When do the charges 1 and −3 bind the state (2,0,1)?

An electron in ℝ³ has H = −½Δ − 1/r_A + 3/r_B in atomic units, with A and B fixed R apart. In ξ = (r_A+r_B)/R and η = (r_B−r_A)/R, that state has axial angular momentum m = 1, 2 nodes in ξ and no node in η. We enclose the critical distance R* beyond which its energy E is negative.

Bounds are rounded outwards (lower ones down, upper ones up). Gaps and percentages come from the printed bounds, and the last table's shares are rounded down.

Far apart it is A's n = 4 parabolic state with n₁ = 2 and n₂ = 0, and E ≈ −1/32 + 3/R − 36/R², whose first two terms cancel at R = 96. By scaling, a level once bound stays so as R grows. At zero energy, 2r_Ar_B·H splits into X = −∂(ξ²−1)∂ + 1/(ξ²−1) + 2Rξ and Y = −∂(1−η²)∂ + 1/(1−η²) − 4Rη. The state is bound exactly when X's third eigenvalue α and Y's lowest β have α + β < 0.
Put κ² = 4R and x = κ(ξ−1). Expand in Laguerre functions, f = √x e^(−x/2) Σ cₖLₖ⁽¹⁾(x), whose squared norms go as the binomials C(k+1,1). X is the diagonal κ(2k+2) + κ²/2 + ¼, plus D†D with D = x d/dx + ½, minus 0.5κ/(x+2κ). D†D is a sum of squares, Σ ¼C(k+1,1)[k·cₖ₋₁ − (k+2)cₖ₊₁]². The last term is −1/4 plus more squares, since f²x/(x+2κ) is the minimum of (f−d)² + xd²/(2κ) over a second series d with coefficients dₖ. On series Σ (2l+1)uₗPₗ⁽¹⁾(η) of associated Legendre functions, Y has the form Σ C(l+1,2)[(2l+1)(l²+l−4R)uₗ² + 4R(l+2)(uₗ−uₗ₊₁)²]. Dropping squares lowers every eigenvalue, setting coefficients to zero raises it, and the negative pivots of Gaussian elimination count a form's negative eigenvalues. Forms are shown rounded, but their pivots come from the exact ones.

Take κ = 17, so R = 72.25, and drop the squares that reach k ≥ 4 or l ≥ 9. X − 247 leaves a tail ≥ 67.5 and
−68.5c₀² − 69c₁² − 1.5c₂² + 134c₃² + 0.25(2c₁)² + 0.5(c₀ − 3c₂)² + 0.75(2c₁ − 4c₃)² + 0.25(c₀ − d₀)² + 0.5(c₁ − d₁)² + 0.75(c₂ − d₂)² + (c₃ − d₃)² + 0.01471(d₀ − d₁)² + 0.04412(d₁ − d₂)² + 0.08824(d₂ − d₃)²,
with the pivots 0.265 (d₀), −68.0 (c₀), 0.558 (d₁), −64.9 (c₁), 0.879 (d₂), 3.14 (c₂), 1.08 (d₃), 147 (c₃), so α ≥ 247. Y + 247 leaves a tail ≥ 48.0 and this matrix:
l | diagonal | to l+1 | pivot
1 | 747 | −867 | 747
2 | 3795 | −3468 | 2789
3 | 10878 | −8670 | 6565
4 | 24030 | −17340 | 12581
5 | 45705 | −30345 | 21805
6 | 78897 | −48552 | 36667
7 | 127260 | −72828 | 62971
8 | 91188 | – | 6960
With no negative pivot, β ≥ −247, so R* ≥ 72.25.

Take κ = 19, so R = 90.25, and zero the coefficients with k ≥ 4 or l ≥ 9. X − 300 leaves the form
−81.5c₀² − 87c₁² − 16.5c₂² + 130c₃² + 0.25(2c₁)² + 0.5(c₀ − 3c₂)² + 0.75(2c₁ − 4c₃)² + (3c₂)² + 1.25(4c₃)² + 0.25(c₀ − d₀)² + 0.5(c₁ − d₁)² + 0.75(c₂ − d₂)² + (c₃ − d₃)² + 0.01316(d₀ − d₁)² + 0.03947(d₁ − d₂)² + 0.07895(d₂ − d₃)² + 0.1316d₃²,
with the pivots 0.263 (d₀), −81.0 (c₀), 0.552 (d₁), −83.0 (c₁), 0.866 (d₂), −2.87 (c₂), 1.20 (d₃), 163 (c₃), so α < 300. Y + 300 leaves this matrix:
l | diagonal | to l+1 | pivot
1 | 906 | −1083 | 906
2 | 4590 | −4332 | 3295
3 | 13104 | −10830 | 7409
4 | 28800 | −21660 | 12970
5 | 54450 | −37905 | 18278
6 | 93366 | −60648 | 14759
7 | 149520 | −90972 | −99696
8 | 227664 | – | 310675
With one negative pivot, β < −300, so R* < 90.25.

With R tuned, longer cuts close in on R*:
Laguerre terms | Legendre terms | R* ≥ | R* < | gap/R* | time
4 | 2 | 42.6 | none | – | 30 ms
4 | 5 | 57 | 109 | 64% | 30 ms
4 | 8 | 74.3 | 83.5 | 11% | 30 ms
6 | 11 | 81.62 | 81.79 | 0.21% | 40 ms
6 | 14 | 81.735 | 81.756 | 0.026% | 40 ms
9 | 14 | 81.75354 | 81.75419 | 0.00080% | 60 ms
9 | 17 | 81.7540503 | 81.7540518 | 1.8×10⁻⁶% | 60 ms
The estimate 96 was 17% too large.

Past 81.8, separation at E < 0 encloses the energy:
R | E | share of −1/32, at least | large-R series
90 | [−0.00378, −0.00238] | 7.6% | −0.00236
110 | [−0.00695, −0.00694] | 22% | −0.00695
130 | [−0.0103, −0.0102] | 32% | −0.0103
160 | [−0.0139, −0.0138] | 44% | −0.0139
250 | [−0.0199, −0.0198] | 63% | −0.0198
410 | [−0.0242, −0.0241] | 77% | −0.0241